Hydrogen in a hard sphere with an electric field

In atomic units and without spin, H = ½p² − 1/r + 0.09z in the continuum ball r < 4, with ψ = 0 at its wall. Enclose E, the lowest level with L_z = 0. Levels are counted within that sector.

Bounds are rounded outwards (lower ones and floors down, upper ones up). Gaps come from the printed numbers.

Split off U = 0.09z, which is at least −0.36 in the ball. The rest separates, and local energies bound its first levels:
level | orbital | at least | with U = −0.36
1 | 1s | −0.4833 | −0.8433
2 | 2p | 0.1435 | −0.2165
3 | 2s | 0.4202 | 0.0602
4 | 3d | 0.6213 | 0.2613

Try f = (4 − r)Y(0, 0), where Y(ℓ, m) are normalized spherical harmonics with Condon–Shortley signs.
  zY(0, 0) = r[(√3/3)Y(1, 0)], and ⟨r⟩ = 2.
With ⟨½p²⟩ = 5/16 and ⟨1/r⟩ = 5/8, E ≤ 0.3125 − 0.625 ≤ −0.3125, and the variance is 0.1881. Temple's bound E ≥ ⟨H⟩ − variance/(ρ − ⟨H⟩) needs a floor ρ under level 2 but above ⟨H⟩, and −0.2165 is one.

To raise it, replace U by sU − 0.36(1 − s), so that every level rises with s. A floor ρ for one level then stays valid at larger s. There, each negative root of (H − ρ)v = μ(H − ρ)²v in a basis gives a floor ρ + 1/μ for one of the levels below (Lehmann). With 105 polynomials, and each s chosen beforehand from their Ritz values:
s | floor used | new floors, from level 1 | seconds, given the matrices
0.5 | 0.2613 for level 4 | −0.6657, −0.0469, 0.2448 | 0.005
1 | 0.2448 for level 3 | −0.4931, 0.1050 | 0.005
With ρ = 0.1050 as the floor for level 2, the single function f gives about −0.31250 − 0.1881/0.4175, so E ≥ −0.77. Four orthogonal functions, each normalized, do better:
function | row of H | row of H² | coefficient
(4 − r)Y(0, 0) | −0.313, 0.331, 0.111, 0 | 0.2858, 0.0082, 0.0122, 0.0605 | 15
(4 − r)(r − 2)Y(0, 0) | 0.331, 0.438, 0.073, 0.095 | 0.0082, 0.9441, 0.1240, 0.2597 | −1
r(4 − r)Y(1, 0) | 0.111, 0.073, 0.219, 0.315 | 0.0122, 0.1240, 0.2511, 0.9470 | −11
r(4 − r)(r − 5/2)Y(1, 0) | 0, 0.095, 0.315, 1.481 | 0.0605, 0.2597, 0.9470, 4.5308 | 2
That mixture has ⟨H⟩ ≈ −96.758/351 ≈ −0.276, ⟨H²⟩ ≈ 73.1346/351 ≈ 0.2084 and variance 0.132, so −0.63 ≤ E ≤ −0.27.

Lehmann's lower bound is Temple's for the best mixture. Here it and Ritz's upper bound use polynomials in r, x, y and z that vanish at the wall, and Δ ≈ 0.598 is the distance to level 2.
degree | functions | Lehmann from −0.2165 | Lehmann from 0.1050 | Ritz | gap/Δ | seconds, given the matrices
1 | 1 | −2.3 | −0.77 | −0.31 | 0.77 | 0.007
2 | 3 | −1.05 | −0.67 | −0.44 | 0.38 | 0.003
3 | 6 | −0.68 | −0.573 | −0.487 | 0.14 | 0.003
4 | 10 | −0.512 | −0.5007 | −0.4926 | 0.014 | 0.003
5 | 15 | −0.4941 | −0.49344 | −0.49300 | 7.4e-4 | 0.003
7 | 28 | −0.4930184 | −0.49301773 | −0.49301717 | 9.4e-7 | 0.003

The best function has ⟨z⟩ ≈ −0.219 (f has 0), and its largest weights are 0.9844 on Y(0, 0), 0.0154 on Y(1, 0), 1.4e-4 on Y(2, 0) and 7.0e-7 on Y(3, 0) (uncertified).

Scaling the applied field:
factor | steps in s | level 2's floor before | after | lower | upper
0.1 | 0 | 0.1075 | 0.1075 | −0.483363 | −0.483361
0.3 | 1 | 0.0355 | 0.1397 | −0.484134 | −0.484133
0.7 | 1 | −0.1085 | 0.1237 | −0.488014 | −0.488013
1 | 2 | −0.2165 | 0.1050 | −0.493018 | −0.493017
1.3 | 2 | −0.3245 | 0.0819 | −0.499888 | −0.499887